Effective mass along ∇x from the ground state's density, in a base-centred orthorhombic lattice with space group Cmce

In the infinite continuum, H = −∇² + (∇²√ρ)/√ρ has ground state √ρ, where

ρ = 1 − 0.5 C₁ − 0.8 C₂
C₁ = cos x cos y cos z
C₂ = sin 2y sin z

The coordinates are the phases of the reciprocal basis vectors, in which ∇² = ∂x² + 1.5∂y² + 2∂z². For small k along ∇x the lowest band is φ|k|². Bound φ = m/m*, which is also a mean-field condensate's superfluid fraction at this density.

Bounds are rounded outwards (lower ones down, upper ones up). Percentages come from the printed numbers.

For periodic u, the state √ρ exp(iκ(x + u)) has energy κ²J, where J = ⟨ρ|∇(x + u)|²⟩ is a mean over the cell. The best u is exact to order κ², so φ = min J. Subdividing the cell proves 0.12 ≤ ρ ≤ 1.88, so φ ≥ 0.12. By Cauchy–Schwarz, any conserved current also gives a lower bound. A uniform one gives φ ≥ 1/⟨1/ρ⟩ ≥ 0.73, and straight streamlines (Leggett) the mean of each line's harmonic mean, φ ≥ 0.96. At fixed x, ρ averages to 1, so no u(x) improves on φ ≤ 1.

Any u has a residual r = ∇·ρ∇(x + u), and correcting it would lower J by exactly ⟨r (−∇·ρ∇)⁻¹ r⟩. Replacing ρ there by its extremes puts the minimum between J − R/0.12 and J − R/1.88, where R = ⟨r (−∇²)⁻¹ r⟩. These seven waves are needed, with −∇²f = tf:

wave | t | mean square
f₁ = sin x cos y cos z | 4.5 | 1/8
f₂ = sin 2x | 4 | 1/2
f₃ = sin 2x cos 2y | 10 | 1/4
f₄ = sin x sin y sin 2z | 10.5 | 1/8
f₅ = sin 2x cos 2z | 12 | 1/4
f₆ = sin 2x cos 2y cos 2z | 18 | 1/8
f₇ = sin x sin 3y sin 2z | 22.5 | 1/8

∇x·∇C₁ = −f₁ and ∇x·∇C₂ = 0. So u = 0 has r = 0.5 f₁ and R = 0.5²×(1/8)/4.5 ≈ 0.006944, giving 0.9421 ≤ φ ≤ 0.9964, which gains nothing from below. Next vary u in f₁.

−∇·(C₁∇f₁) = (1/4) f₂ + (5/8) f₃ + (3/4) f₅ + (9/8) f₆
−∇·(C₂∇f₁) = (7/8) f₄ + (19/8) f₇

With coefficient c₁, J = 1 − 0.125 c₁ + 0.5625 c₁². Near its minimum, u = 0.11 f₁ has J ≈ 0.99306 and
r = 0.005 f₁ + 0.01375 f₂ + 0.034375 f₃ + 0.077 f₄ + 0.04125 f₅ + 0.061875 f₆ + 0.209 f₇.
Then R ≈ 0.000429 (its largest parts being 57% from f₇, 16% from f₄ and 8.3% from f₅), so 0.9894 ≤ φ ≤ 0.9929. The best u has the symmetry of ∇x·∇ρ, and all such waves up to a cutoff give:

symmetrized waves in u | J ≤ | φ ≥ | φ ≤ | width/(1 − φ) | time
2 with t ≤ 4.5 | 0.9931 | 0.9895 | 0.9929 | 45% | 0.9 ms
6 with t ≤ 12 | 0.9929 | 0.9903 | 0.9928 | 33% | 1 ms
14 with t ≤ 22.5 | 0.99258 | 0.99217 | 0.99255 | 5.1% | 0.8 ms
32 with t ≤ 40 | 0.99255 | 0.99228 | 0.99254 | 3.5% | 1 ms
73 with t ≤ 64.5 | 0.992511 | 0.992468 | 0.992509 | 0.55% | 2 ms
161 with t ≤ 108 | 0.9925045 | 0.9924970 | 0.9925040 | 0.093% | 3 ms
358 with t ≤ 184.5 | 0.9925033 | 0.9925018 | 0.9925032 | 0.019% | 7 ms
518 with t ≤ 234 | 0.99250308 | 0.99250271 | 0.99250306 | 0.0047% | 31 ms

So 1.00755356 ≤ m*/m ≤ 1.00755393. Second order in ρ − 1 gives 1 − 0.006944, which is provably too high, by about 7.4% of 1 − φ. Along ∇y, φ lies in [0.84819, 0.84830], so that direction is heavier. Along ∇z, φ lies in [0.93960, 0.93962], so that direction is heavier.

Changing the modulation gives:

ρ | second order | certified φ
1 − 0.25 C₁ − 0.4 C₂ | 0.99826 | [0.99823, 0.99824]
1 − 0.8 C₂ | 1 | 1
1 − 0.5 C₁ | 0.99306 | [0.99293, 0.99294]